The Hartree–Fock weight in methyl nitrate, from energy moments

Methyl nitrate, CH₃NO₃, has the SMILES CO[N+](=O)[O-], whose order numbers its heavy atoms. The conformer taken has these (x, y, z) in Å and their images under x → −x: C1 (0, 0.08, 1.04), O2 (0, 0.81, −0.20), N3 (0, −0.03, −1.34), O4 (0, −1.23, −1.16), O5 (0, 0.60, −2.38), H on C1 (−0.90, −0.54, 1.13), H on C1 (0, 0.86, 1.79). Ĥ is the Coulomb Hamiltonian of 8 electrons (32 more are frozen) in 8 orbitals: 15a′² 3a″² 16a′² 4a″² of Hartree–Fock (RHF) in cc-pVDZ, and the span of their 4 most occupied MP2 natural virtuals. Its rounded integrals define a finite-basis problem, not the continuum one. Energies are in mEh, with totals counted from E(RHF) = −318.491 Eh. The Fock levels are 15a′ −523 (49% on O4), 3a″ −519 (52% on O2), 16a′ −512 (64% on O5), 4a″ −477 (54% on O5), 5a″ 216 (46% on N3), 17a′ 459 (45% on O2), 18a′ 842 and 19a′ 1028. Percentages are uncertified weights of orbitals on atoms and, below, of vectors in excitations i → a of the RHF determinant (only the largest are listed).

ψ is the lowest of 900 ¹A′ states (in Cs), with energy E₀. Bound w = |⟨Φ|ψ⟩|², for the RHF determinant Φ, from its Lanczos coefficients a_k (diagonal) and b_k, which encode its energy moments, and a sharp floor under the second level. Bounds are rounded outwards. Widths are taken from the printed bounds; other table entries, intermediate steps and diagnostics use unrounded values.

As exceptions, (V/D)², the share of the variance and the share of the slack come from the printed numbers.

The second ¹A′ level (73% 3a″ → 5a″), rounded down, is β = 370. A verified Cholesky factorization of Ĥ − β plus a rank-one term proves that only ψ lies below it (this step needs the whole matrix, and is not timed below). So w is Φ's whole weight below 370. These are the heaviest excitations in ψ, each with the norm V and mean energy D of its part of ĤΦ, and the first-order weight (V/D)² (all uncertified):
excitation | coupling V | energy D | (V/D)² | weight in ψ
4a″² → 5a″² | 150 | 823 | 0.033 | 0.020
16a′ 4a″ → 5a″ 18a′ | 176 | 1616 | 0.012 | 0.0069
15a′ 3a″ → 5a″ 17a′ | 81 | 1156 | 0.0049 | 0.0039
15a′² → 17a′² | 87 | 1516 | 0.0033 | 0.0030
15a′ 4a″ → 5a″ 19a′ | 127 | 1796 | 0.0050 | 0.0026

Their V² make up 65% of the variance, b₁² = 358.42². With a₁ = 0, Cantelli's inequality gives w ≥ 370²/(370² + 358.42²) ≈ 0.515. Next, a₂ = 1898.49, so the Ritz values are 949.245 ∓ √(949.245² + 358.42²) = −65.41 and 1963.90. As E₀ is below the first, averaging (Ĥ − 1963.90)² in Φ gives w ≤ (358.42² + 1963.90²)/2029.31² ≈ 0.968 (Gauss). For the other side, the pivots of the Lanczos matrix minus β start from d₁ = −370, with d₂ = 1898.49 − 370 + 358.42²/370 = 1875.7. Closing the chain with a* = β + b₂²/d₂ = 370 + 705.27²/1875.7 = 635.2 makes β an eigenvalue, with the levels −97.5, 370 and 2261.2 (Gauss–Radau) and the lowest eigenvector (1, −0.2721, 0.2619). No spectrum with these moments has less weight below β (Chebyshev–Markov–Stieltjes), so w ≥ 1/(1 + 0.2721² + 0.2619²) ≈ 0.875.

Repeating this for 8 steps (3 ms to find a_k and b_k), the lowest levels also enclose E₀ (Lehmann, Ritz). The last column uses the uncertified w = 0.95173:
k | a_k | b_k | d_k | a* | E₀ ≥ | E₀ ≤ | w ≥ | w ≤ | width/(1 − w)
1 | 0 | 358 | −370 | 23 | −347.2 | 0 | 0.515 | 1 | 10
2 | 1898 | 705 | 1876 | 635 | −97.6 | −65.4 | 0.875 | 0.968 | 1.9
3 | 2608 | 1283 | 1972 | 1204 | −79.2 | −71.9 | 0.931 | 0.959 | 0.58
4 | 2885 | 1264 | 1681 | 1321 | −75.9 | −73.8 | 0.9450 | 0.9542 | 0.19
5 | 3301 | 1388 | 1980 | 1343 | −74.92 | −74.39 | 0.9494 | 0.9525 | 0.064
6 | 3454 | 1215 | 2112 | 1070 | −74.64 | −74.52 | 0.95115 | 0.95189 | 0.015
7 | 3501 | 1439 | 2431 | 1221 | −74.575 | −74.549 | 0.95158 | 0.95177 | 0.0039
8 | 4205 | 1955 | 2984 | 1651 | −74.5607 | −74.5539 | 0.951690 | 0.951746 | 0.0012

At k = 3, 74% of the slack is in the lower bound, whose spectrum puts 0.036 at 370. The true second level has 2.1×10⁻⁷, and the heaviest excited levels have 0.010 at 747 (77% 4a″² → 5a″²), 0.0019 at 772 (61% 3a″ 4a″ → 5a″²) and 0.0051 at 1622 (25% 15a′ 4a″² → 5a″² 17a′), uncertified. Lowering β to 148 or 14 would leave w ≥ 0.874 or 0.615. Knowing E₀ = −74.56 would give Eckart's w ≥ 370/444.56 ≈ 0.832, and Gordon's w ≤ 1/(1 + (74.56/358.42)²) ≈ 0.959, and then [0.939, 0.954] at k = 2, [0.9485, 0.9522] at k = 3 and [0.95088, 0.95182] at k = 4.

Varying C1–O2 (moving its two sides rigidly), with new orbitals each time:
C1–O2 | b₁ | a₂ | b₂ | β | w ≥ (Cantelli) | w at k = 2 | w later | heaviest excitation
1.30 Å | 346 | 1869 | 690 | 370 | 0.533 | [0.881, 0.969] | [0.9510, 0.9540] at k = 5 | 1.5% 4a″² → 5a″²
1.44 Å | 358 | 1898 | 705 | 370 | 0.515 | [0.875, 0.968] | [0.9494, 0.9525] at k = 5 | 2.0% 4a″² → 5a″²
2.30 Å | 346 | 1636 | 659 | 249 | 0.341 | [0.799, 0.961] | [0.9389, 0.9409] at k = 6 | 1.6% 4a″² → 5a″²